Random pinning in a harmonic strained honeycomb lattice: the zero-point energy

Atoms of mass 1 on the infinite strained honeycomb lattice (zigzag chains, joined by vertical bonds) have one displacement x each. A site has 2 zigzag bonds and 1 vertical bond. A bond costs ½K(x_i − x_j)², with K = 4 (zigzag) and 1 (vertical), and each site has a tether 4x². Independently, with probability 1/2, each tether has its stiffness multiplied by 9.
Bound the quantum ground-state energy per atom, e, with ħ = 1.

Bounds and ranges, including those in percent, are rounded outwards (lower ends down, upper ends up). Gaps and other percentages come from the printed bounds.

Let ξ = 1 or 9 be the factor on a tether's stiffness, so that ξ_k = ⟨ξᵏ⟩ = 5, 41, 365, 3281. With D the force-constant matrix in mass-weighted coordinates, e = ½ tr √D per atom. This is 2.030326 to 2.030327 if every ξ = 1, and 4.497163 to 4.497164 if every ξ = 9. It is jointly concave in the ξ's and, as a trace norm, jointly convex in their square roots. By Jensen's inequality, the uniform crystal with ξ = 5 gives e ≤ 3.494, and that with ξ = 4 = ⟨√ξ⟩² gives e ≥ 3.193. Raising one ξ lowers D^(−1/2), and with it the slope of e in any other, so e is also concave in the probability. Two pure domains thus give e ≥ 1/2 × 2.030326 + 1/2 × 4.497163 ≥ 3.263.

At most μ₀ = 1 mode per atom can have ω > 0. The moments μ_k = tr Dᵏ per atom are sums over closed walks on the atoms. Staying has the weight (9 + 8ξ)/m, and stepping along a bond −K/m. Using one tether j times brings a factor ξ_j:
μ₁ = 9 + 8ξ₁ = 49
μ₂ = 114 + 144ξ₁ + 64ξ₂ = 3458
μ₃ = 1620 + 2736ξ₁ + 1728ξ₂ + 512ξ₃ = 273028
μ₄ = 24264 + 51840ξ₁ + 39552ξ₂ + 4224ξ₁² + 18432ξ₃ + 4096ξ₄ = 22177352

Now 2e sums ω over the modes, and μ_k sums ω²ᵏ. By Hölder's inequality, e ≤ ½√(μ₀μ₁) ≤ 3.5000 and e ≥ ½√(μ₁³/μ₂) ≥ 2.9164. Polynomials that are nonnegative for ω ≥ 0 and have no odd power beyond ω, summed over the modes, do better:
(ω − 4)²(ω − 9)²(ω² + 26ω + 205) = ω⁶ − 230ω⁴ + 26365ω² − 158184ω + 265680 ≥ 0, so 316368e ≤ 265680μ₀ + 26365μ₁ − 230μ₂ + μ₃, or e ≤ 3.2724.
ω(ω − 4)²(ω − 9)²(205ω³ + 5330ω² + 48109ω + 158184) = 205ω⁸ − 41066ω⁶ + 2758285ω⁴ − 85710960ω² + 205006464ω ≥ 0, so 410012928e ≥ 85710960μ₁ − 2758285μ₂ + 41066μ₃ − 205μ₄, or e ≥ 3.2376.

Such polynomials with n double roots need the moments up to μ_2n, and the best roots are Gauss nodes. The moments are exact, from an expansion in the fluctuations of ξ with the listed number of terms.
n | μ_2n/μ_(2n−1) | terms | e ≥ | e ≤ | gap/upper bound | seconds from n − 1 to n
2 | 81.2 | 17 | 3.2430 | 3.2723 | 0.90% | 0.002
3 | 82.2 | 50 | 3.2608 | 3.2693 | 0.26% | 0.002
4 | 82.6 | 137 | 3.26736 | 3.26815 | 0.024% | 0.002
5 | 83.0 | 365 | 3.267856 | 3.268106 | 0.0076% | 0.004
6 | 83.3 | 950 | 3.268064 | 3.268086 | 0.00067% | 0.006
7 | 83.6 | 2435 | 3.268078 | 3.268086 | 0.00024% | 0.01
In all, 3.268078 ≤ e ≤ 3.268086.

The random mixture lies 0.132% to 0.134% above two pure domains. At other probabilities, with n = 14:
probability | μ₁ | μ₂ | e ≥ | e ≤ | excess over domains
0.1 | 23.4 | 949.2 | 2.278602 | 2.278603 | 0.069% to 0.070%
0.25 | 33 | 1890 | 2.650329 | 2.650330 | 0.124% to 0.125%
0.75 | 65 | 5026 | 3.883671 | 3.883672 | 0.082% to 0.083%
0.9 | 74.6 | 5966.8 | 4.252014 | 4.252015 | 0.036% to 0.037%